Lehmann's bounds on two ¹A₁ levels of two electrons on charges 1, 1, 1/2 and 1 (60° rhombus, R = 2 bohr)

Two electrons move in the continuum around fixed point charges: X(1), X(2), X(3) and X(4) go round a rhombus of side R, whose angle at X(1) is 60°, where R = 2. In atomic units Ĥ = h₁ + h₂ + 1/r₁₂, with h = −∇²/2 − 1/r_X(1) − 1/r_X(2) − (1/2)/r_X(3) − 1/r_X(4). Energies omit the Coulomb energy among the centres, 2·(1/2)/2 + 3·1/2 + (1/2)/3.464 ≈ 2.144. The point group is C2v, with X(1) at (0, 0, 1.48), X(2) at (0, 1.00, −0.25), X(3) at (0, 0, −1.98) and X(4) at (0, −1.00, −0.25). In the sector ¹A₁ (totally symmetric), the levels are E₀ ≤ E₁ ≤ …, with each multiplet counted once. Enclose the lowest few together.

Energy bounds are rounded outwards (lower ones and ρ down, upper ones up), and certified gaps are rounded up. The height above E₀ and its percentage come from the printed bounds.

The states of h below −0.3 are counted by the eigenvalues above 1 of its Birman–Schwinger kernel. Expanding that in 1540 Sturmians, with a bound on the rest, shows that eigenvalue number 30 is at most 0.966, so there are only 29: 12×a₁ + 7×b₂ + 7×b₁ + 3×a₂. Gaussian orbitals |i⟩ approximate those, and 5×a₁ + 2×b₂ + b₁ + a₂ more allow for correlation. Bounds on their residuals prove h ≥ Σ eᵢ|i⟩⟨i| − 0.3(1 − P), where P projects on all 38. These are the main ones used below, with their radius about the centre of charge, their mean inverse distance from each kind of centre (which shows where they sit) and their e:

orbital | √⟨r²⟩ | ⟨1/r_X(1)⟩ | ⟨1/r_X(2)⟩ | ⟨1/r_X(3)⟩ | e
1a₁ | 1.44 | 0.71 | 0.83 | 0.48 | −1.9466
2a₁ | 2.03 | 0.90 | 0.55 | 0.52 | −1.3490
1b₂ | 1.88 | 0.47 | 0.83 | 0.44 | −1.3288
3a₁ | 3.0 | 0.41 | 0.46 | 0.61 | −0.8803
4a₁ | 3.3 | 0.41 | 0.39 | 0.37 | −0.7593
5a₁ | 3.6 | 0.32 | 0.34 | 0.29 | −0.6167

Without repulsion a configuration has its bare energy, the sum of its e. A state with an electron outside P is only known to lie above −1.9466 − 0.3 = −2.2466, a ceiling on every bound from these orbitals. Bazley's projection restores part of the repulsion: by Cauchy–Schwarz, 1/r₁₂ is at least the operator that is (Q r₁₂ Q)⁻¹ on a set Q of configurations and 0 elsewhere, so that replacement lowers every level.

Alone in Q, a configuration is lifted by 1/⟨r₁₂⟩, which is less than its true ⟨1/r₁₂⟩, while the others stay at their bare energies. The lowest few are:

sector | configuration | bare | ⟨r₁₂⟩ | bare + 1/⟨r₁₂⟩ | ⟨1/r₁₂⟩
¹A₁ | (1a₁)² | −1.9466 − 1.9466 = −3.8932 | 1.865 | −3.36 | 0.693
¹A₁ | 1a₁ 2a₁ | −1.9466 − 1.3490 = −3.2956 | 1.939 | −2.78 | 0.678
¹A₁ | 1a₁ 3a₁ | −1.9466 − 0.8803 = −2.8269 | 3.026 | −2.50 | 0.462
¹A₁ | 1a₁ 4a₁ | −1.9466 − 0.7593 = −2.7059 | 3.304 | −2.40 | 0.400
¹A₁ | (2a₁)² | −1.3490 − 1.3490 = −2.6980 | 2.526 | −2.30 | 0.565
¹A₁ | (1b₂)² | −1.3288 − 1.3288 = −2.6576 | 2.394 | −2.24 | 0.585
¹A₁ | 1a₁ 5a₁ | −1.9466 − 0.6167 = −2.5633 | 3.587 | −2.28 | 0.344

That projection supplies a ρ ≤ Eₙ. Take the lowest n Ritz functions ψ of K correlated Gaussians, with upper bounds λ and residuals r = (Ĥ − λ)ψ. If their matrix of (Ĥ − x)(Ĥ − ρ) has k negative eigenvalues, then at least k levels lie between x and ρ, so Eₙ₋ₖ > x. That is Lehmann's bound. Even with half its kinetic energy, h is certified to stay above −2.5. So with T the electrons' kinetic energy and any s > 0, Ĥ + c ≥ (T + s)/2 for c = 5 + s/2. Dividing the product by Ĥ + c gives a weighted bound, in which (ρ + c)μ takes the place of ‖r‖² when x is near λ, for a certified μ ≥ 2⟨r|(T + s)⁻¹|r⟩. For comparison, "one by one" estimates the gap from applying that to single functions from the top down, each taking as its ρ the better of the result for the level above and Bazley's bound on it.

¹A₁ has 17·18/2 (a₁⊗a₁) + 9·10/2 (b₂⊗b₂) + 8·9/2 (b₁⊗b₁) + 4·5/2 (a₂⊗a₂) = 244 configurations. With Q made from the lowest orbitals:

orbitals | size of Q | E₀ ≥ | E₁ ≥ | E₂ ≥
1 | 1 | −3.3570 | −3.2956 | −2.8269
2 | 3 | −3.3485 | −2.8269 | −2.7794
3 | 4 | −3.3386 | −2.8269 | −2.7789
4 | 5 | −3.3359 | −2.8269 | −2.7789
6 | 12 | −3.3232 | −2.7721 | −2.5633
9 | 21 | −3.3228 | −2.7667 | −2.5413
13 | 34 | −3.3192 | −2.7591 | −2.4807
29 | 140 | −3.3149 | −2.7539 | −2.4748
33 | 190 | −3.3040 | −2.7468 | −2.4654
38 | 244 | −3.2979 | −2.7334 | −2.4621

Take n = 2, ρ = −2.463, s = 1 and c = 5.5. In brackets is each Ritz value's gap to its weighted lower bound, with both rounded outwards:

K | λ₀ | λ₁ | seconds
8 | −3.256 (0.239) | −2.670 (0.727) | 0.7
16 | −3.270 (0.054) | −2.703 (0.223) | 1.4
32 | −3.275 (0.016) | −2.710 (0.069) | 3.3
64 | −3.2767 (0.0029) | −2.712 (0.015) | 8.6
128 | −3.27703 (0.00045) | −2.7130 (0.0021) | 28
256 | −3.277074 (0.000064) | −2.71313 (0.00029) | 100

At K = 256, the certified gaps compare with the estimates from the matrix's diagonal alone:

level | ‖r‖²/(ρ − λ) | unweighted gap | μ(ρ + c)/(ρ − λ) | weighted gap | one by one
E₀ | 0.0251/0.814074 ≈ 0.031 | 0.031 | 1.68×10⁻⁵·3.037/0.814074 ≈ 6.3×10⁻⁵ | 0.000064 | 8.3×10⁻⁵
E₁ | 0.0244/0.25013 ≈ 0.098 | 0.098 | 2.27×10⁻⁵·3.037/0.25013 ≈ 0.00028 | 0.00029 | 0.00028

level | leading configurations (uncertified) | best enclosure | height above E₀
E₀ | (1a₁)² 94% | [−3.277138, −3.277074] | —
E₁ | 1a₁ 2a₁ 90% | [−2.71342, −2.71313] | [0.563654, 0.564008] (±0.031%)